Three qubits on a chain with XY exchange, and one mode with rotating-wave coupling

With Pauli matrices X, Y, Z and an untruncated oscillator a, in units of a's quantum,
H = 0.5(Z₁ + Z₂) + Z₃ + X₁X₂ + Y₁Y₂ + X₂X₃ + Y₂Y₃ + a†a + [(0.6(X₁ + X₂ + X₃) − 0.6i(Y₁ + Y₂ + Y₃))a† + h.c.].
Bound the ground energy E from below, by sums of squares and by constraints on the ground state's moments.

Bounds are rounded outwards (lower ones down, upper ones up). Gaps and percentages come from the printed numbers.

H is real and commutes with Z₁Z₂Z₃(−1)^(a†a). A Ritz state with up to 2 quanta gives E ≤ −3.66513286, which is S ≈ 0.0389 below the uncoupled level at −3.6262. Dropping the square A†A with A = 0.6(X₁ + X₂ + X₃) − 0.6i(Y₁ + Y₂ + Y₃) + a leaves −2.16 − 0.22(Z₁ + Z₂) + 0.28Z₃ + 0.28(X₁X₂ + Y₁Y₂ + X₂X₃ + Y₂Y₃) − 0.72(X₁X₃ + Y₁Y₃), so E ≥ −4.1712, a gap of 13 S.

Any other squares A†A may be dropped too, if what remains acts on the qubits alone. Letting A combine a, a† and qubit operators of the same symmetry gives −3.6682, closing 99% of that gap. Further terms in A, the best pair first, with the runners-up in brackets:
Z₁a and Z₁a†: −3.66513287, 99.999998% closed (in their place, the pair with Z₃a would reach about −3.66513287 and that with Z₁Z₃a −3.66513287).

Pruned and rounded, such a certificate is H = R + Σ Qᵢⱼvᵢ†vⱼ, with Q positive semidefinite and given by its lower triangle:
v = (X₁, iY₁, X₂, iY₂, X₃, iY₃, Z₁X₃, iZ₁Y₃, Z₁X₂Z₃, a, a†),
Q = [0.432; −0.088, 0.51; 0.388, −0.182, 0.374; −0.13, 0.475, −0.211, 0.451; 0.309, −0.359, 0.341, −0.364, 0.403; −0.288, 0.347, −0.32, 0.351, −0.381, 0.365; −0.063, −0.142, −0.025, −0.122, 0.048, −0.049, 0.06; −0.207, −0.167, −0.144, −0.129, −0.023, 0.016, 0.096, 0.191; −0.064, −0.144, −0.025, −0.124, 0.049, −0.049, 0.059, 0.098, 0.061; 0.525, −0.501, 0.556, −0.518, 0.615, −0.583, 0.047, −0.085, 0.048, 0.958; 0.075, 0.099, 0.044, 0.082, −0.015, 0.017, −0.047, −0.085, −0.048, 0, 0.042].
Expanding reproduces H's terms with oscillators, here up to adjoints:
X₁a: 0.525 + 0.075 = 0.6
iY₁a: 0.501 + 0.099 = 0.6
X₂a: 0.556 + 0.044 = 0.6
iY₂a: 0.518 + 0.082 = 0.6
X₃a: 0.615 − 0.015 = 0.6
iY₃a: 0.583 + 0.017 = 0.6
a†a: 0.958 + 0.042 = 1
Z₁X₃a: 0.047 − 0.047 = 0
iZ₁Y₃a: 0.085 − 0.085 = 0
Z₁X₂Z₃a: 0.048 − 0.048 = 0
What remains is R = −2.889 + 0.196Z₁ + 0.078Z₂ + 0.43Z₃ + 0.224X₁X₂ + 0.05Y₁Y₂ − 0.334X₁X₃ − 0.28Y₁Y₃ − 0.094Z₁Z₃ + 0.122X₂X₃ + 0.298Y₂Y₃ + 0.288X₁X₂Z₃ + 0.148Z₁X₂X₃ + 0.258Z₁Y₂Y₃ − 0.248Z₁Z₂Z₃, whose lowest eigenvalue gives E ≥ −3.784. This short version closes 77% of the first gap.

Allowing every A that is linear in the oscillator is the same as minimizing ⟨H⟩ over moments of degree 2 with all ⟨A†A⟩ ≥ 0, and gives −3.66513287. An eigenstate also has ⟨[H, O]⟩ = 0.
A ground state has ⟨O†[H, O]⟩ ≥ 0 as well, since O cannot lower its energy. One case limits the fourth moment:
O = a²: ⟨1.2(X₁a†²a + X₂a†²a + X₃a†²a) − 1.2i(Y₁a†²a + Y₂a†²a + Y₃a†²a) + 2a†²a²⟩ ≤ 0.

With O running over the products whose commutator fits the degree, and ⟨Oᵢ†[H, Oⱼ]⟩ a positive matrix, these constraints leave the bound at −3.66513287, a gap of 2.6e-7 S, both at degree 2 (103 moments, 0.1 s) and at degree 4 (251 moments, 1 s). The solver's residuals are bounded with the ground state's ‖aᵏψ‖ ≤ 3.6ᵏ, which follows from taking those powers for O. Maximizing ⟨H⟩ under all the constraints gives E ≤ −3.665115 with no trial state.

With ⟨H⟩ held below the Ritz bound, the squares and commutators of degree 4, with the limits on fourth moments, enclose these moments of the equal mixture of ground states:
moment | optimum with squares of degree 2 (uncertified) | proved
⟨Z₁⟩ | −0.332 | [−0.3325, −0.3324]
⟨Z₂⟩ | −0.060 | [−0.0602, −0.0601]
⟨Z₃⟩ | −0.647 | [−0.6471, −0.6469]
⟨X₁X₂⟩ | −0.792 | [−0.7922, −0.7921]
⟨Y₁Y₂⟩ | −0.792 | [−0.7922, −0.7921]
⟨X₂X₃⟩ | −0.576 | [−0.5760, −0.5759]
⟨Y₂Y₃⟩ | −0.576 | [−0.5760, −0.5759]
⟨X₁a⟩ | −0.081 | [−0.0813, −0.0812]
⟨iY₁a⟩ | −0.081 | [−0.0813, −0.0812]